Ising model on the chain: how to share the energy among clusters

The infinite chain has a site at every integer x, and R is the distance between two sites. Each site has a spin σ = ±1, and H = Σ J σᵢσⱼ − Σ h σᵢ, counting each pair once, with couplings labelled by symmetry class.

class | R² | example | pairs per site
1 | 1 | 0 to 1 | 1
2 | 4 | 0 to 2 | 1
3 | 9 | 0 to 3 | 1
4 | 16 | −3 to 1 | 1

Bound the ground-state energy per site, E₀, for (J₁, J₂, J₃, J₄, h) = (4, −1, 2, 3, 6), (8, 2, −2, −1, 1) and (5, −3, 1, 2, 7).

Lower bounds given as decimals are rounded down. Gaps come from the printed bounds.

With spatial averages M = ⟨σ⟩ and C = ⟨σᵢσⱼ⟩, the energy per site is E = J₁C₁ + J₂C₂ + J₃C₃ + J₄C₄ − hM. If a cluster's energy ε averages to E over its symmetry images, then E₀ ≥ min ε. Equal shares divide each coefficient by the number of such terms in the cluster. Optimized shares, from a linear program, move weight between terms that are congruent under the lattice's symmetries. Consistent marginals also allow differences of congruent products that are not in H, which average to zero too. Every bound is checked exactly on all states. The clusters need not be nested, and a site's letter also stands for its value.

sites | cluster | terms in M, C₁, C₂, C₃, C₄ | states up to symmetry
4 | a at −1, b at 0, c at 2, d at 3 | 4, 2, 1, 2, 1 | 10
5 | a at −1, b at 0, c at 1, d at 2, e at 3 | 5, 4, 3, 2, 1 | 20
7 | a at −2, b at −1, c at 0, d at 1, e at 2, f at 3, g at 4 | 7, 6, 5, 4, 3 | 72
9 | a at −3, b at −2, c at −1, d at 0, e at 1, f at 2, g at 3, k at 4, l at 5 | 9, 8, 7, 6, 5 | 272
11 | a at −4, b at −3, c at −2, d at −1, e at 0, f at 1, g at 2, k at 3, l at 4, m at 5, o at 6 | 11, 10, 9, 8, 7 | 1056

The 5-site cluster can be checked by hand. The table below lists its states up to symmetry, with their sums of the terms in M, C₁, C₂, C₃, C₄, and their energies.
For (4, −1, 2, 3, 6), equal shares for (M, C₁, C₂, C₃, C₄) are (−6/5, 1, −1/3, 1, 3), which gives ε₁ ≥ −98/15. Adding (2/5)(ab + de) − (2/5)(bc + cd) − (4/15)(ac + ce) + (8/15)bd, which averages to 0, gives ε₁′ ≥ −26/5.
For (8, 2, −2, −1, 1), equal shares are (−1/5, 2, 2/3, −1, −1), which gives ε₂ ≥ −88/15. Adding −(4/15)(ab + de) + (4/15)(bc + cd), which averages to 0, gives ε₂′ ≥ −16/3.
For (5, −3, 1, 2, 7), equal shares are (−7/5, 5/4, −1, 1/2, 2), which gives ε₃ ≥ −42/5. Adding (7/20)(a + e) − (7/20)(b + d) + (3/10)(ab + de) − (3/10)(bc + cd), which averages to 0, gives ε₃′ ≥ −7.

abcde | sums of its terms | 15ε₁ | 5ε₁′ | 15ε₂ | 15ε₂′ | 20ε₃ | 10ε₃′
+++++ | 5, 4, 3, 2, 1 | 30 | 10 | 90 | 90 | −40 | −20
++++− | 3, 2, 1, 0, −1 | −74 | −26 | 76 | 84 | −94 | −60
+++−+ | 3, 0, 1, 0, 1 | −14 | −10 | −14 | −14 | −64 | −25
+++−− | 1, 2, −1, −2, −1 | −58 | −18 | 92 | 84 | −18 | −3
++−++ | 3, 0, −1, 2, 1 | 26 | 22 | −64 | −80 | −4 | 10
++−+− | 1, −2, 1, 0, −1 | −98 | −26 | −38 | −46 | −138 | −70
++−−+ | 1, 0, −3, 0, 1 | 42 | 14 | −48 | −48 | 72 | 43
++−−− | −1, 2, −1, −2, −1 | −22 | −6 | 98 | 90 | 38 | 25
+−++− | 1, −2, −1, 2, −1 | −58 | −26 | −88 | −80 | −78 | −45
+−+−+ | 1, −4, 3, −2, 1 | −78 | −26 | −78 | −78 | −168 | −70
+−+−− | −1, −2, 1, 0, −1 | −62 | −14 | −32 | −40 | −82 | −28
+−−+− | −1, −2, −1, 2, −1 | −22 | −14 | −82 | −74 | −22 | −17
+−−−+ | −1, 0, −1, −2, 1 | 38 | 10 | 8 | 24 | 68 | 36
+−−−− | −3, 2, 1, 0, −1 | 34 | 10 | 94 | 102 | 74 | 38
−+++− | 1, 0, −1, −2, 1 | 2 | −2 | 2 | 18 | 12 | −20
−++−− | −1, 0, −3, 0, 1 | 78 | 26 | −42 | −42 | 128 | 57
−+−+− | −1, −4, 3, −2, 1 | −42 | −14 | −72 | −72 | −112 | −70
−+−−− | −3, 0, 1, 0, 1 | 94 | 26 | 4 | 4 | 104 | 45
−−+−− | −3, 0, −1, 2, 1 | 134 | 58 | −46 | −62 | 164 | 94
−−−−− | −5, 4, 3, 2, 1 | 210 | 70 | 120 | 120 | 240 | 120

For (4, −1, 2, 3, 6), take σ = −1 only where x ≡ 0, 2 mod 5 (5-site cell). Its moments (M, C₁, C₂, C₃, C₄) are (1/5, −3/5, 1/5, 1/5, −3/5), so E₀ ≤ −26/5. The table gives a lowest state of each cluster under equal shares, and its lower bounds. Gaps, in brackets, are relative to the ordering energy (a uniformly random configuration’s energy minus this one’s), 26/5. Consistent marginals gain nothing over optimized shares on these clusters.

sites | lowest state | equal | optimized
4 | +++− | −7 (35%) | −6 (15%)
5 | ++−+− | −98/15 (26%) | −26/5
7 | +−++−+− | −601/105 (10%) | −26/5
9 | +−+−++−+− | −619/105 (13%) | −26/5
11 | ++−+−++−+−+ | −5.656 (8.8%) | −26/5

So E₀ = −26/5. On 4 sites equal shares pick +++−, which, averaged over the cluster's symmetries, gives ⟨b⟩ = 1 but ⟨a⟩ = 0, although these are congruent.

For (8, 2, −2, −1, 1), take σ = −1 only where x ≡ 0 mod 3 (3-site cell). Its moments are (1/3, −1/3, −1/3, 1, −1/3), so E₀ ≤ −16/3. Gaps, in brackets, are relative to the ordering energy, 16/3. Consistent marginals gain nothing over optimized shares on these clusters. An entry “same” repeats the bound to its left.

sites | lowest state | equal | optimized
4 | +−+− | −11 (106%) | same
5 | +−++− | −88/15 (10%) | −16/3
7 | −++−++− | −596/105 (6.4%) | −16/3
9 | +−++−++−+ | −632/105 (13%) | −16/3
11 | +−++−++−++− | −5.711 (7.1%) | −16/3

So E₀ = −16/3. On 5 sites equal shares pick +−++−, which gives ⟨bc⟩ = 0 but ⟨ab⟩ = −1.

For (5, −3, 1, 2, 7), take σ = −1 only where x ≡ 0 mod 2 (2-site cell). Its moments are (0, −1, 1, −1, 1), so E₀ ≤ −7. Gaps, in brackets, are relative to the ordering energy, 7. Consistent marginals gain nothing over optimized shares on these clusters.

sites | lowest state | equal | optimized
4 | +++− | −17/2 (21%) | −8 (14%)
5 | +−+−+ | −42/5 (20%) | −7
7 | +−+−+−+ | −8 (14%) | −7
9 | +−+−+−+−+ | −70/9 (11%) | −7
11 | +−+−+−+−+−+ | −84/11 (9.1%) | −7

So E₀ = −7.

The linear programs for the two largest clusters took 0.2 s on 9 sites and 5 s on 11 sites.